Beyond T2 with three-electron density matrices: HCCCHNH with its H1–N–C1–C2 dihedral at 60°, (6e, 6o)

The model geometry is planar Cs, with these bond lengths in Å: C1–N 1.28; C1–C2 1.42; C2–C3 1.20; N–H1 1.02; C1–H2 1.07; C3–H3 1.05. Angles: C1–C2–C3 180°, C2–C3–H3 180°, C2–C1–N 124°, H2–C1–N 117°, H1–N–C1 116°. Dihedral: C2–C1–N–H1 0°. From there the two halves turn rigidly about C1–N, until the dihedral H1–N–C1–C2 is 60°. H is the Coulomb Hamiltonian of 6 electrons in the 6 natural orbitals of a singlet CASSCF/cc-pVDZ solution, with 11 inner orbitals kept full. This finite model is defined by its integrals in double precision, and its lower bounds say nothing about the continuum.

Orbitals (main atomic weights):
1: π(C–C); C2 2p 49%, C3 2p 39%
2: π(C2–C3); C3 2p 51%, C2 2p 48%
3: π(C1–N); N 2p 52%, C1 2p 32%
4: π*(C1–N); C1 2p 41%, N 2p 37%
5: π*(C2–C3); C2/C3 2p 98%
6: π*(C–C); C2 2p 46%, C3 2p 37%

The determinant Φ with occupations |222000⟩ lies at −169.6597 hartree. E is H's lowest singlet eigenvalue, in millihartree (mEh) from there, and −E will be called the correlation energy. How much of the gap that the two-electron conditions leave do the four three-electron conditions close, and which of them matter?

Energy bounds are rounded outwards (lower ones down, upper ones up). The gaps and percentages that follow come from the printed numbers.

⟨H⟩ is linear in the one- and two-electron density matrices (the moments), so its minimum under conditions that every state obeys is a lower bound, here certified in interval arithmetic. The minimizing moments are called the optimum. With annihilators a, occupations n = a†a and their total N, ⟨B†B⟩ ≥ 0 for any linear combination B of monomials aa (D), a†a† (Q) or a†a (G). For aaa (T1) or a†aa (T2), the three-electron terms cancel in ⟨B†B + BB†⟩ ≥ 0. The moments are spin-invariant, and obey the sum rules ⟨X(N − 6)⟩ = ⟨XS_z⟩ = 0 for X = 1 or a†a.

Full CI (175 singlet functions) gives a state Ψ with the leading weights |222000⟩ 0.881, |220200⟩ 0.052, |202020⟩ 0.016, |112011⟩ 0.012, |121101⟩ 0.0073, |022002⟩ 0.0069. Ψ proves E ≤ −109.5169 and is numerically exact, so a lower bound's gap to that is its own slack. With two-electron moments alone:
conditions | E ≥ | gap | gap over −E | seconds
DQG | −113.91 | 4.3931 | 4.0% | 0.2
DQG+T1 | −111.500 | 1.9831 | 1.8% | 0.6
DQG+T1+T2 | −110.173 | 0.6561 | 0.60% | 1.8

T1 and T2 each ask only that a sum of two squares be positive. With three-electron moments as further unknowns, each square can be held positive alone: ⟨B†B⟩ ≥ 0 for B of type aaa (D3) and a†a†a† (Q3), which add up to T1, and a†aa (E3) and a†a†a (F3), which add up to T2. The sum rules, now also with X = a†a†aa, tie the 20 electron triples to the 15 pairs. The unknowns grow from 372 to 3,067, and the new conditions are matrices of these sizes.
operators | size
D3, Q3, spin 1/2 | 70
D3, Q3, spin 3/2 | 20
E3, F3, spin 1/2 | 216
E3, F3, spin 3/2 | 90

Each line below adds some of them to DQG+T1+T2. An eigenvalue is the least value of a condition's mean square over B with coefficients of norm 1, and the last column has those below −10⁻⁵ of the conditions left out, at the optimum found. That optimum is uncertified. Its three-electron moments do not enter ⟨H⟩ and need not be unique, so one violated inequality can sometimes be mended at no cost, even where the whole condition cannot.
added | E ≥ | gap over −E | share of the DQG+T1+T2 gap closed | seconds | eigenvalues
D3 and Q3 | −110.173 | 0.60% | 0% | 41 | E3 −0.0048, F3 −0.0054
E3 | −109.5299 | 0.012% | 98% | 37 | D3 −0.00001, Q3 −0.00012, F3 −0.00018
F3 | −109.5307 | 0.013% | 98% | 45 | D3 −0.00009, E3 −0.00017
E3 and F3 | −109.5207 | 0.0035% | 99.4% | 60 | –
all four | −109.5205 | 0.0033% | 99.5% | 65 | –

With D3 and Q3, the optimum violates F3, for example on orbitals 2 [π(C2–C3)], 3 [π(C1–N)] and 5 [π*(C2–C3)]. Take B₁ = a†₃↑a†₅↑a₂↓ and B₂ = a†₂↑a†₃↑a₅↓.
rounded mean of | Ψ | optimum
B₁†B₁ = n₂↓(1−n₃↑)(1−n₅↑) = n₂↓ − n₂↓n₃↑ − n₂↓n₅↑ + n₂↓n₃↑n₅↑ | 0.0612 | 0.0607
B₂†B₂ = (1−n₂↑)(1−n₃↑)n₅↓ | 0.0014 | 0.0009
B₁†B₂ = (1−n₃↑)a†₂↑a†₂↓a₅↓a₅↑ | −0.0088 | −0.0086
In the last column the cross term's size exceeds the Cauchy–Schwarz limit √(0.0607×0.0009) = 0.0074. For B = B₁ + 6B₂, ⟨B†B⟩ = 0.0607 + 36×0.0009 − 12×0.0086 = −0.0101, against 0.0060 in Ψ. T2 lets this pass, because the optimum's ⟨BB†⟩ is about 31, which makes up for it. Imposing this 2×2 block alone gains next to nothing.

The optima can be compared with Ψ. In this selection, n with no arrow counts both spins, and S is an orbital's spin.
rounded mean of | Ψ | all four | DQG+T1+T2 | DQG
n₁ | 1.943 | 1.943 | 1.942 | 1.938
n₂ | 1.940 | 1.940 | 1.938 | 1.934
n₃ | 1.869 | 1.869 | 1.869 | 1.862
n₄ | 0.136 | 0.136 | 0.137 | 0.144
n₅ | 0.060 | 0.060 | 0.062 | 0.065
n₆ | 0.051 | 0.051 | 0.052 | 0.056
a†₄↑a†₄↓a₃↓a₃↑ | −0.225 | −0.225 | −0.225 | −0.233
a†₅↑a†₅↓a₂↓a₂↑ | −0.131 | −0.131 | −0.133 | −0.137
a†₆↑a†₆↓a₁↓a₁↑ | −0.088 | −0.088 | −0.089 | −0.108
S₂·S₅ | −0.014 | −0.014 | −0.014 | −0.016
S₄·S₆ | −0.009 | −0.009 | −0.010 | −0.006

So −109.5205 ≤ E ≤ −109.5169. The three-electron conditions divide the gap by about 0.6561/0.0036 = 182, for 36 times the run time.